# Bounds from the two-particle reduced Hamiltonian: 4 electrons in 4 orbitals of Cr(OH)₄

Cr(OH)₄, tetrahedral at the metal. Bond lengths in Å: Cr–O6 1.82. We keep 4 electrons in 4 localized ROHF/def2-SVP orbitals of the triplet, and freeze the other 56. Filled in the mean field: 1 = σ(Cr–O6). Half filled: 2 = dz²(Cr), 3 = dxy(Cr). Empty: 4 = σ*(Cr–O6).

H = Σ h_pq E_pq + ½ Σ (pq|rs) (E_pq E_rs − δ_qr E_ps), where E_pq = a†_p↑ a_q↑ + a†_p↓ a_q↓. It is defined by these rounded integrals, in units of 5 millihartree, with h_pq = h_qp and (pq|rs) = (qp|rs) = (rs|pq). Any others are zero.
h11 = −463, h22 = −448, h33 = −444, h44 = −407, h12 = 3, h14 = −28, h24 = −3
(11|11) = 151, (11|22) = 78, (11|33) = 79, (11|44) = 91, (22|22) = 168, (22|33) = 151, (22|44) = 133, (33|33) = 163, (33|44) = 133, (44|44) = 127
(12|12) = 1, (13|13) = 1, (14|14) = 21, (23|23) = 7, (24|24) = 5, (34|34) = 4
(11|12) = 2, (11|14) = −24, (11|24) = −1, (22|12) = −2, (22|14) = 27, (22|24) = 2, (33|12) = −2, (33|14) = 26, (33|24) = 3, (44|12) = −1, (44|14) = 18, (44|24) = 2
(12|14) = −2, (12|24) = 2, (13|23) = −1, (13|34) = 1, (14|24) = 1

Proved bounds are rounded outwards, and the gaps between them come from the printed numbers. Means, estimates and other approximate numbers below are rounded one at a time, so a list of them can miss its exact total in the last digit, and one that shows as zero may just be small. The bounds and gains that are used to compare choices come from unrounded coefficients, so a proof with rounded ones can differ from them. Choices that are combined are tuned again together, so their gains do not simply add.

The aim is to bound the lowest energy E of 4 electrons from below, with a proof that diagonalizes only a two-particle matrix.

## A trial state

H is small enough to diagonalize numerically, so we use the ground state and its energy to choose a short trial state, allowing up to nine configurations and 36 determinants in all. For an upper bound, mix these configurations, where |2↑↑0⟩ means a†_1↑ a†_1↓ a†_2↑ a†_3↑ acting on the vacuum, and so on:
φ1 = |2↑↑0⟩
φ2 = |0↑↑2⟩
The determinant |2↑↑0⟩ has the energy −2·463 − 448 − 444 + 151 + 2·78 + 2·79 + 151 − 1 − 1 − 7 = −1211. By the Slater–Condon rules, the lower triangle of ⟨φi|H + 1211|φj⟩ is
φ1: 0
φ2: 21, 299
Take ψ = 50 φ1 − 3 φ2. Then ⟨ψ|H + 1211|ψ⟩ = −3609 and ⟨ψ|ψ⟩ = 2509, so E ≤ −1211 − 3609/2509 ≤ −1212.43.

## Putting every pair in the lowest pair state

Each of N particles belongs to N − 1 pairs, so H is the sum over all pairs of M/(N − 1), where M = h(1) + h(2) + (N − 1) v(1, 2) is Coleman's reduced Hamiltonian for two particles, and v is the repulsion. If M's lowest eigenvalue is m, then M − m is a sum of projectors on pair states, each of which contributes the square of an operator that removes a pair. There are N(N − 1)/2 pairs, so E ≥ N m/2.

Write s12 for the singlet pair state of orbitals 1 and 2, t12 for their triplets, and so on. The diagonal of M is 2 h_pp + (N − 1)(pp|pp) for s_pp, and h_pp + h_qq + (N − 1)((pp|qq) ± (pq|pq)) for s_pq and t_pq. All eigenvalues below include the off-diagonal elements too, and were bounded in exact arithmetic.

With N = 4 electrons, the diagonal is
s11 −473, s12 −674, s13 −667, s14 −534, s22 −392, s23 −418, s24 −441, s33 −399, s34 −440, s44 −433
t12 −680, t13 −673, t14 −660, t23 −460, t24 −471, t34 −464
Its lowest singlet and triplet eigenvalues are at least −689.37 and −690.1, so E ≥ −2·690.1 = −1380.2.

The same can be done with the 4 holes. The completely filled state has the energy −333. Holes repel each other as electrons do, and their one-particle matrix is minus the Fock matrix of that state, h′_pq = −h_pq − Σ_r (2 (pq|rr) − (pr|rq)):
h′11 = −161, h′22 = −431, h′33 = −433, h′44 = −404, h′12 = 3, h′14 = −69, h′24 = −7

With N = 4 holes, the diagonal is
s11 131, s12 −355, s13 −354, s14 −229, s22 −358, s23 −390, s24 −421, s33 −377, s34 −426, s44 −427
t12 −361, t13 −360, t14 −355, t23 −432, t24 −451, t34 −450
Its lowest singlet and triplet eigenvalues are at least −438.08 and −451.51, so E ≥ −333 − 2·451.51 = −1236.02.

Holes do better, so go on with holes. The bound is still about 23.6 below the upper bound.

## Limits on how the pairs can be distributed

From now on let s12 and t12 also stand for the mean numbers of hole pairs in those states, and n1 for the mean number of holes in orbital 1. Counting pairs gives 3 n1 = 2 s11 + Σ_q (s1q + t1q), over q ≠ 1. The bound lets all 6 pairs sit in one state, which fermions can't do. None of these quantities can be negative:
- 3 − Σ s, summed over all singlet states, which is half the excess of the total spin squared over its least value.
- 1 − n_p + s_pp, 2 − n_p − n_q + 2 s_pq and 6 − 3 n_p − 3 n_q + 2 t_pq, from squaring the operators that add a pair of holes (the D condition).
- n_p − 2 s_pp, n_p + s_pq − t_pq and 3 n_p − 3 s_pq − t_pq, from squaring the operators that flip a spin in p, or move a particle from p to q without or with a spin matrix (the G condition).
Subtracting any positive multiples of them from H only lowers it, and changes only the diagonal of M and a constant. Subtracting x s_pq or x t_pq lowers that element by 3x, and subtracting x n_p lowers each element by x for each of its particles in p.

Optimizing all 45 quantities together shows that they could raise the bound to about −1218.37 (computed, not proved), and we look for a short proof that comes close to that. We add a few quantities at a time, and stop when the rest would close little of the gap to the upper bound.

## Round 1

The bound so far would be reached by about these numbers of pairs, after sharing out any under 0.1 among the rest:
t24 = 6
They imply n ≈ (0.00, 2.00, 0.00, 2.00), against (0.01, 1.00, 1.00, 1.99) in ψ. By itself a quantity can help only if it is negative for these numbers, and it can be used most heavily if it is nearly zero in ψ. Each table has a selection of the quantities not yet subtracted. Of those that are clearly negative, it has up to seven that are most negative compared with their effect on M, and any with Σ s. Of those that are clearly positive, it has the one that is smallest in ψ. The last column is what each quantity would add alone, with the best multiples (computed, not proved).

| quantity | for these numbers | in ψ | gain |
| --- | --- | --- | --- |
| 1 − n2 + s22 | −1.00 | 0.00 | 0.9 |
| 1 − n3 + s33 | 1.00 | 0.00 | 0.0 |
| 1 − n4 + s44 | −1.00 | 0.00 | 6.9 |
| 2 − n2 − n4 + 2 s24 | −2.00 | 0.00 | 1.8 |
| n2 + s24 − t24 | −4.00 | 0.00 | 1.8 |
| n4 + s24 − t24 | −4.00 | 1.00 | 1.2 |

Optimizing these together, and leaving out those that add little, leads us to subtract
3.3(1 − n3 + s33) + 6.5(1 − n4 + s44) + 4.1(2 − n2 − n4 + 2 s24)

This leaves the constant 18 to pay, and the diagonal of M becomes
s11 131, s12 −350.9, s13 −350.7, s14 −218.4, s22 −349.8, s23 −382.6, s24 −430.9, s33 −380.3, s34 −412.1, s44 −425.3
t12 −356.9, t13 −356.7, t14 −344.4, t23 −424.6, t24 −436.3, t34 −436.1
Its lowest singlet and triplet eigenvalues are at least −436.92 and −436.88, so E ≥ −333 − 2·436.92 − 18 = −1224.84.

## Round 2

The bound so far would be reached by about these numbers of pairs, after sharing out any under 0.1 among the rest:
s24 = 0.48, s44 = 1.44, t24 = 1.02, t34 = 3.06
They imply n ≈ (0.00, 0.50, 1.02, 2.48).

| quantity | for these numbers | in ψ | gain |
| --- | --- | --- | --- |
| 1 − n2 + s22 | 0.50 | 0.00 | 0.0 |
| 2 − n1 − n4 + 2 s14 | −0.48 | 0.00 | 2.2 |
| 6 − 3 n1 − 3 n4 + 2 t14 | −1.44 | 0.00 | 2.2 |
| 6 − 3 n2 − 3 n4 + 2 t24 | −0.90 | 0.01 | 1.4 |
| 3 n2 − 3 s24 − t24 | −0.96 | 0.01 | 1.9 |
| 2 − n3 − n4 + 2 s34 | −1.50 | 0.00 | 5.1 |
| n3 + s34 − t34 | −2.04 | 0.00 | 3.3 |
| n4 + s34 − t34 | −0.58 | 1.00 | 0.6 |

Optimizing these together with the ones subtracted earlier, and leaving out those that add little, leads us to subtract, in all,
9.7(1 − n4 + s44) + 2.6(2 − n1 − n4 + 2 s14) + 3.9(2 − n2 − n4 + 2 s24) + 3.9(2 − n3 − n4 + 2 s34)

This leaves the constant 30.5 to pay, and the diagonal of M becomes
s11 136.2, s12 −348.5, s13 −347.5, s14 −221.9, s22 −350.2, s23 −382.2, s24 −420.4, s33 −369.2, s34 −425.4, s44 −415.9
t12 −354.5, t13 −353.5, t14 −332.3, t23 −424.2, t24 −427, t34 −426
Its lowest singlet and triplet eigenvalues are at least −427.59 and −427.65, so E ≥ −333 − 2·427.65 − 30.5 = −1218.8.

## Where the slack is

As we saw, all the quantities together give about −1218.37. They only change the diagonal of M. The full D, Q and G conditions, whose squares also mix different orbitals, would give about −1212.96 with the same limit on the spin (both computed, not proved).

The lower bound is at most 6.37 below the upper bound. Evaluating each nonnegative part in ψ shows where that slack lies.

| part | slack |
| --- | --- |
| 9.7(1 − n4 + s44) | 0.03 |
| 2.6(2 − n1 − n4 + 2 s14) | 0.00 |
| 3.9(2 − n2 − n4 + 2 s24) | 0.01 |
| 3.9(2 − n3 − n4 + 2 s34) | 0.01 |
| the pairs above the lowest eigenvalue of M | 6.30 |
| rounding of the total and of the rows above | 0.02 |

## Result

So −1218.80 ≤ E ≤ −1212.43 is proved for this Hamiltonian. The window is 6.37 wide (about 32 millihartree). Diagonalizing in floating point gives E ≈ −1212.85, which isn't part of the proof.

# The same method for one N–S σ bond and one S–O σ bond of thionyl imide with its S–O bond stretched to 2.35 Å

Thionyl imide (HNOS, SMILES N=S=O), with its S–O bond stretched from 1.44 to 2.35 Å. Bond lengths in Å: N–S 1.52. We keep 4 electrons in 4 localized RHF/cc-pVDZ orbitals, and freeze the other 28. Filled in the mean field: 1 = σ(N–S), 2 = σ(S–O). Empty: 3 = σ*(S–O), 4 = σ*(N–S).

H = Σ h_pq E_pq + ½ Σ (pq|rs) (E_pq E_rs − δ_qr E_ps), where E_pq = a†_p↑ a_q↑ + a†_p↓ a_q↓. It is defined by these rounded integrals, in units of 10 millihartree, with h_pq = h_qp and (pq|rs) = (qp|rs) = (rs|pq). Any others are zero.
h11 = −255, h22 = −176, h33 = −97, h44 = −138, h12 = −12, h23 = −19, h24 = 6, h34 = 3
(11|11) = 77, (11|22) = 38, (11|33) = 22, (11|44) = 60, (22|22) = 51, (22|33) = 36, (22|44) = 38, (33|33) = 71, (33|44) = 24, (44|44) = 53
(12|12) = 2, (14|14) = 13, (23|23) = 8, (24|24) = 2, (34|34) = 1
(11|12) = 2, (11|13) = −1, (11|14) = 10, (11|23) = 7, (11|24) = −3, (11|34) = −1, (22|12) = 2, (22|13) = 1, (22|14) = −6, (22|23) = 5, (22|24) = −2, (22|34) = −1, (33|13) = 2, (33|14) = −2, (33|23) = −13, (44|12) = 1, (44|13) = −1, (44|14) = 6, (44|23) = 7, (44|24) = −1, (44|34) = −1
(12|13) = 1, (12|23) = 1, (12|24) = −2, (12|34) = −1, (13|14) = −1, (13|24) = −1, (14|23) = −2, (24|34) = 1

The aim is to bound the lowest energy E of 4 electrons from below, with a proof that diagonalizes only a two-particle matrix.

## A trial state

H is small enough to diagonalize numerically, so we use the ground state and its energy to choose a short trial state, allowing up to nine configurations and 36 determinants in all. For an upper bound, mix these configurations, where |2↑0↓⟩ means a†_1↑ a†_1↓ a†_2↑ a†_4↓ acting on the vacuum, and so on:
φ1 = |2200⟩
φ2 = |0202⟩
φ3 = |2020⟩
φ4 = |2↑0↓⟩ − |2↓0↑⟩
The determinant |2200⟩ has the energy −2·255 − 2·176 + 77 + 51 + 4·38 − 2·2 = −586. By the Slater–Condon rules, the lower triangle of ⟨φi|H + 586|φj⟩ is
φ1: 0
φ2: 13, 210
φ3: 8, 0, 118
φ4: −4, 0, 0, 120
Take ψ = 50 φ1 − 3 φ2 − 3 φ3 + 2 φ4. Then ⟨ψ|H + 586|ψ⟩ = −3668 and ⟨ψ|ψ⟩ = 2526, so E ≤ −586 − 3668/2526 ≤ −587.45.

## Putting every pair in the lowest pair state

All eigenvalues below include the off-diagonal elements too, and were bounded in exact arithmetic.

With N = 4 electrons, the diagonal is
s11 −279, s12 −311, s13 −286, s14 −174, s22 −199, s23 −141, s24 −194, s33 19, s34 −160, s44 −117
t12 −323, t13 −286, t14 −252, t23 −189, t24 −206, t34 −166
Its lowest singlet and triplet eigenvalues are at least −319.57 and −324.39, so E ≥ −2·324.39 = −648.78.

The same can be done with the 4 holes. The completely filled state has the energy −260. Holes repel each other as electrons do, and their one-particle matrix is minus the Fock matrix of that state, h′_pq = −h_pq − Σ_r (2 (pq|rr) − (pr|rq)):
h′11 = −47, h′22 = −87, h′33 = −129, h′44 = −143, h′12 = 6, h′14 = −2, h′23 = 1, h′24 = 3, h′34 = 1

With N = 4 holes, the diagonal is
s11 137, s12 −14, s13 −110, s14 29, s22 −21, s23 −84, s24 −110, s33 −45, s34 −197, s44 −127
t12 −26, t13 −110, t14 −49, t23 −132, t24 −122, t34 −203
Its lowest singlet and triplet eigenvalues are at least −204.43 and −208.05, so E ≥ −260 − 2·208.05 = −676.1.

Electrons do better, so go on with electrons. The bound is still about 61.3 below the upper bound.

## Limits on how the pairs can be distributed

From now on let s12 and t12 also stand for the mean numbers of electron pairs in those states, and n1 for the mean number of electrons in orbital 1. Counting pairs gives 3 n1 = 2 s11 + Σ_q (s1q + t1q), over q ≠ 1. None of these quantities can be negative:
- 3 − Σ s, summed over all singlet states, which is half the excess of the total spin squared over its least value.
- 1 − n_p + s_pp, 2 − n_p − n_q + 2 s_pq and 6 − 3 n_p − 3 n_q + 2 t_pq, from squaring the operators that add a pair of electrons (the Q condition).
- n_p − 2 s_pp, n_p + s_pq − t_pq and 3 n_p − 3 s_pq − t_pq, from squaring the operators that flip a spin in p, or move a particle from p to q without or with a spin matrix (the G condition).
Subtracting x s_pq or x t_pq lowers that element by 3x, and subtracting x n_p lowers each element by x for each of its particles in p.

Optimizing all 45 quantities together shows that they could raise the bound to about −605.29 (computed, not proved), and we look for a short proof that comes close to that.

## Round 1

The bound so far would be reached by about these numbers of pairs, after sharing out any under 0.1 among the rest:
t12 = 6
They imply n ≈ (2.00, 2.00, 0.00, 0.00), against (1.99, 1.99, 0.01, 0.01) in ψ. The last column is what each quantity would add alone, with the best multiples (computed, not proved).

| quantity | for these numbers | in ψ | gain |
| --- | --- | --- | --- |
| 3 − Σ s | 3.00 | 0.00 | 0.0 |
| 1 − n1 + s11 | −1.00 | 0.00 | 9.9 |
| 1 − n2 + s22 | −1.00 | 0.00 | 19.0 |
| 2 − n1 − n2 + 2 s12 | −2.00 | 0.00 | 1.8 |
| n1 + s12 − t12 | −4.00 | 0.01 | 3.4 |
| n2 + s12 − t12 | −4.00 | 0.01 | 3.4 |

Optimizing these together, and leaving out those that add little, leads us to subtract
4.9(3 − Σ s) + 31.6(1 − n2 + s22) + 2.3(n2 + s12 − t12)

This leaves the constant 46.3 to pay, and the diagonal of M becomes
s11 −264.3, s12 −273.9, s13 −271.3, s14 −159.3, s22 −220.5, s23 −97, s24 −150, s33 33.7, s34 −145.3, s44 −102.3
t12 −286.8, t13 −286, t14 −252, t23 −159.7, t24 −176.7, t34 −166
Its lowest singlet and triplet eigenvalues are at least −289.3 and −289.31, so E ≥ −2·289.31 − 46.3 = −624.92.

## Round 2

The bound so far would be reached by about these numbers of pairs, after sharing out any under 0.1 among the rest:
s11 = 1.85, s12 = 0.99, s14 = 0.13, t12 = 2.02, t13 = 1.01
They imply n ≈ (2.62, 1.00, 0.34, 0.04).

| quantity | for these numbers | in ψ | gain |
| --- | --- | --- | --- |
| n1 − 2 s11 | −1.08 | 0.00 | 3.4 |
| n3 − 2 s33 | 0.34 | 0.00 | 0.0 |
| 6 − 3 n1 − 3 n2 + 2 t12 | −0.82 | 0.00 | 4.0 |
| 3 n2 − 3 s12 − t12 | −1.98 | 0.02 | 16.7 |
| 2 − n1 − n3 + 2 s13 | −0.95 | 0.01 | 2.2 |
| 6 − 3 n1 − 3 n3 + 2 t13 | −0.84 | 0.02 | 1.9 |
| n3 + s13 − t13 | −0.67 | 0.00 | 2.3 |
| 6 − 3 n1 − 3 n4 + 2 t14 | −1.98 | 0.00 | 9.5 |

Optimizing these together with the ones subtracted earlier, and leaving out those that add little, leads us to subtract, in all,
10.9(n2 + s12 − t12) + 11.5(3 n2 − 3 s12 − t12) + 0.2(6 − 3 n1 − 3 n4 + 2 t14)

This leaves the constant 1.2 to pay, and the diagonal of M becomes
s11 −277.8, s12 −285, s13 −285.4, s14 −172.8, s22 −289.8, s23 −186.4, s24 −238.8, s33 19, s34 −159.4, s44 −115.8
t12 −300.6, t13 −285.4, t14 −252, t23 −234.4, t24 −250.8, t34 −165.4
Its lowest singlet and triplet eigenvalues are at least −303.76 and −303.62, so E ≥ −2·303.76 − 1.2 = −608.72.

## Round 3

This round allows every quantity subtracted earlier, including any since left out. With those, the best bound would be reached by about these numbers of pairs, after sharing out any under 0.1 among the rest:
s11 = 0.8, s12 = 0.96, s13 = 0.32, s22 = 0.88, t12 = 2.89, t13 = 0.15
They imply n ≈ (1.97, 1.87, 0.16, 0.00).

| quantity | for these numbers | in ψ | gain |
| --- | --- | --- | --- |
| 1 − n1 + s11 | −0.17 | 0.00 | 2.5 |
| n1 − 2 s11 | 0.37 | 0.00 | 0.0 |
| 6 − 3 n1 − 3 n3 + 2 t13 | −0.09 | 0.02 | 0.0 |
| 3 n3 − 3 s13 − t13 | −0.64 | 0.00 | 1.1 |
| 6 − 3 n2 − 3 n3 + 2 t23 | −0.08 | 0.01 | 0.0 |

Optimizing these together with the ones subtracted earlier, and leaving out those that add little, leads us to subtract, in all,
1.2(3 − Σ s) + 34.5(1 − n1 + s11) + 14.3(1 − n2 + s22) + 1.5(6 − 3 n1 − 3 n3 + 2 t13) + 16.9(6 − 3 n1 − 3 n4 + 2 t14)

This leaves the constant 162.8 to pay, and the diagonal of M becomes
s11 −199.5, s12 −203.4, s13 −188.2, s14 −30, s22 −209.7, s23 −118.6, s24 −125.4, s33 31.6, s34 −101.2, s44 −12
t12 −219, t13 −200.8, t14 −213, t23 −170.2, t24 −141, t34 −110.8
Its lowest singlet and triplet eigenvalues are at least −221.32 and −221.27, so E ≥ −2·221.32 − 162.8 = −605.44.

## Where the slack is

As we saw, all the quantities together give about −605.29. They only change the diagonal of M. The full D, Q and G conditions, whose squares also mix different orbitals, would give about −587.67 with the same limit on the spin (both computed, not proved).

The lower bound is at most 17.99 below the upper bound.

| part | slack |
| --- | --- |
| 1.2(3 − Σ s) | 0.00 |
| 34.5(1 − n1 + s11) | 0.12 |
| 14.3(1 − n2 + s22) | 0.05 |
| 1.5(6 − 3 n1 − 3 n3 + 2 t13) | 0.03 |
| 16.9(6 − 3 n1 − 3 n4 + 2 t14) | 0.00 |
| the pairs above the lowest eigenvalue of M | 17.78 |
| rounding of the total and of the rows above | 0.01 |

## Result

So −605.44 ≤ E ≤ −587.45 is proved for this Hamiltonian. The window is 17.99 wide (about 180 millihartree). Diagonalizing in floating point gives E ≈ −587.60, which isn't part of the proof.

# The same method for 4 electrons in 4 orbitals of thionyl imide with its S–O bond stretched to 3.40 Å

Thionyl imide (HNOS, SMILES N=S=O), with its S–O bond stretched from 1.44 to 3.40 Å. Bond lengths in Å: N–S 1.52. We keep 4 electrons in 4 localized RHF/cc-pVDZ orbitals, and freeze the other 28. Filled in the mean field: 1 = σ(N–S), 2 = p(S). Empty: 3 = p(O), 4 = σ*(N–S).

H = Σ h_pq E_pq + ½ Σ (pq|rs) (E_pq E_rs − δ_qr E_ps), where E_pq = a†_p↑ a_q↑ + a†_p↓ a_q↓. It is defined by these rounded integrals, in units of 10 millihartree, with h_pq = h_qp and (pq|rs) = (qp|rs) = (rs|pq). Any others are zero.
h11 = −256, h22 = −165, h33 = −58, h44 = −139, h23 = −7, h34 = 1
(11|11) = 77, (11|22) = 40, (11|33) = 14, (11|44) = 60, (22|22) = 47, (22|33) = 17, (22|44) = 40, (33|33) = 80, (33|44) = 15, (44|44) = 53
(12|12) = 2, (14|14) = 14, (23|23) = 1, (24|24) = 2
(11|14) = 10, (11|23) = 2, (22|14) = −6, (22|23) = 3, (33|14) = −1, (33|23) = −4, (44|14) = 6, (44|23) = 2
(12|24) = −2

The aim is to bound the lowest energy E of 4 electrons from below, with a proof that diagonalizes only a two-particle matrix.

## A trial state

H is small enough to diagonalize numerically, so we use the ground state and its energy to choose a short trial state, allowing up to nine configurations and 36 determinants in all. For an upper bound, mix these configurations, where |2200⟩ means a†_1↑ a†_1↓ a†_2↑ a†_2↓ acting on the vacuum, and so on:
φ1 = |2200⟩
φ2 = |0202⟩
The determinant |2200⟩ has the energy −2·256 − 2·165 + 77 + 47 + 4·40 − 2·2 = −562. By the Slater–Condon rules, the lower triangle of ⟨φi|H + 562|φj⟩ is
φ1: 0
φ2: 14, 210
Take ψ = 50 φ1 − 3 φ2. Then ⟨ψ|H + 562|ψ⟩ = −2310 and ⟨ψ|ψ⟩ = 2509, so E ≤ −562 − 2310/2509 ≤ −562.92.

## Putting every pair in the lowest pair state

All eigenvalues below include the off-diagonal elements too, and were bounded in exact arithmetic.

With N = 4 electrons, the diagonal is
s11 −281, s12 −295, s13 −272, s14 −173, s22 −189, s23 −169, s24 −178, s33 124, s34 −152, s44 −119
t12 −307, t13 −272, t14 −257, t23 −175, t24 −190, t34 −152
Its lowest singlet and triplet eigenvalues are at least −301.82 and −308.25, so E ≥ −2·308.25 = −616.5.

The same can be done with the 4 holes. The completely filled state has the energy −273. Holes repel each other as electrons do, and their one-particle matrix is minus the Fock matrix of that state, h′_pq = −h_pq − Σ_r (2 (pq|rr) − (pr|rq)):
h′11 = −33, h′22 = −71, h′33 = −113, h′44 = −128, h′14 = −4, h′34 = −1

With N = 4 holes, the diagonal is
s11 165, s12 22, s13 −104, s14 61, s22 −1, s23 −130, s24 −73, s33 14, s34 −196, s44 −97
t12 10, t13 −104, t14 −23, t23 −136, t24 −85, t34 −196
Its lowest singlet and triplet eigenvalues are at least −196.87 and −196.86, so E ≥ −273 − 2·196.87 = −666.74.

Electrons do better, so go on with electrons. The bound is still about 53.6 below the upper bound.

## Limits on how the pairs can be distributed

From now on let s12 and t12 also stand for the mean numbers of electron pairs in those states, and n1 for the mean number of electrons in orbital 1. Counting pairs gives 3 n1 = 2 s11 + Σ_q (s1q + t1q), over q ≠ 1. None of these quantities can be negative:
- 3 − Σ s, summed over all singlet states, which is half the excess of the total spin squared over its least value.
- 1 − n_p + s_pp, 2 − n_p − n_q + 2 s_pq and 6 − 3 n_p − 3 n_q + 2 t_pq, from squaring the operators that add a pair of electrons (the Q condition).
- n_p − 2 s_pp, n_p + s_pq − t_pq and 3 n_p − 3 s_pq − t_pq, from squaring the operators that flip a spin in p, or move a particle from p to q without or with a spin matrix (the G condition).
Subtracting x s_pq or x t_pq lowers that element by 3x, and subtracting x n_p lowers each element by x for each of its particles in p.

Optimizing all 45 quantities together shows that they could raise the bound to about −577.25 (computed, not proved), and we look for a short proof that comes close to that.

## Round 1

The bound so far would be reached by about these numbers of pairs, after sharing out any under 0.1 among the rest:
t12 = 6
They imply n ≈ (2.00, 2.00, 0.00, 0.00), against (1.99, 2.00, 0.00, 0.01) in ψ. The last column is what each quantity would add alone, with the best multiples (computed, not proved).

| quantity | for these numbers | in ψ | gain |
| --- | --- | --- | --- |
| 3 − Σ s | 3.00 | 0.00 | 0.0 |
| 1 − n1 + s11 | −1.00 | 0.00 | 3.5 |
| 1 − n2 + s22 | −1.00 | 0.00 | 6.4 |
| 2 − n1 − n2 + 2 s12 | −2.00 | 0.00 | 2.9 |
| n1 + s12 − t12 | −4.00 | 0.00 | 5.7 |
| n2 + s12 − t12 | −4.00 | 0.01 | 5.7 |

Optimizing these together, and leaving out those that add little, leads us to subtract
9.5(3 − Σ s) + 22.8(1 − n2 + s22) + 6.4(n2 + s12 − t12)

This leaves the constant 51.3 to pay, and the diagonal of M becomes
s11 −252.5, s12 −269.3, s13 −243.5, s14 −144.5, s22 −196.1, s23 −124.1, s24 −133.1, s33 152.5, s34 −123.5, s44 −90.5
t12 −271.4, t13 −272, t14 −257, t23 −158.6, t24 −173.6, t34 −152
Its lowest singlet and triplet eigenvalues are at least −273.52 and −273.56, so E ≥ −2·273.56 − 51.3 = −598.42.

## Round 2

The bound so far would be reached by about these numbers of pairs, after sharing out any under 0.1 among the rest:
s11 = 1.81, s12 = 0.99, s14 = 0.16, t12 = 2.04, t13 = 1
They imply n ≈ (2.60, 1.01, 0.33, 0.05).

| quantity | for these numbers | in ψ | gain |
| --- | --- | --- | --- |
| n1 − 2 s11 | −1.02 | 0.00 | 5.5 |
| n2 − 2 s22 | 1.01 | 0.00 | 0.0 |
| 6 − 3 n1 − 3 n2 + 2 t12 | −0.76 | 0.00 | 6.8 |
| 3 n2 − 3 s12 − t12 | −1.98 | 0.02 | 17.0 |
| 2 − n1 − n3 + 2 s13 | −0.94 | 0.01 | 3.9 |
| 6 − 3 n1 − 3 n3 + 2 t13 | −0.81 | 0.02 | 3.1 |
| n3 + s13 − t13 | −0.67 | 0.00 | 4.2 |
| 6 − 3 n1 − 3 n4 + 2 t14 | −1.97 | 0.00 | 12.8 |

Optimizing these together with the ones subtracted earlier, and leaving out those that add little, leads us to subtract, in all,
12.3(1 − n2 + s22) + 6.9(n2 + s12 − t12) + 5.7(3 n2 − 3 s12 − t12) + 8.3(6 − 3 n1 − 3 n4 + 2 t14)

This leaves the constant 62.1 to pay, and the diagonal of M becomes
s11 −231.2, s12 −251.2, s13 −247.1, s14 −123.2, s22 −249.3, s23 −180.7, s24 −164.8, s33 124, s34 −127.1, s44 −69.2
t12 −256, t13 −247.1, t14 −257, t23 −186.7, t24 −176.8, t34 −127.1
Its lowest singlet and triplet eigenvalues are at least −257.86 and −257.89, so E ≥ −2·257.89 − 62.1 = −577.88.

## Where the slack is

As we saw, all the quantities together give about −577.25. They only change the diagonal of M. The full D, Q and G conditions, whose squares also mix different orbitals, would give about −562.97 with the same limit on the spin (both computed, not proved).

The lower bound is at most 14.96 below the upper bound.

| part | slack |
| --- | --- |
| 12.3(1 − n2 + s22) | 0.00 |
| 6.9(n2 + s12 − t12) | 0.05 |
| 5.7(3 n2 − 3 s12 − t12) | 0.12 |
| 8.3(6 − 3 n1 − 3 n4 + 2 t14) | 0.00 |
| the pairs above the lowest eigenvalue of M | 14.79 |

## Result

So −577.88 ≤ E ≤ −562.92 is proved for this Hamiltonian. The window is 14.96 wide (about 150 millihartree). Diagonalizing in floating point gives E ≈ −562.97, which isn't part of the proof.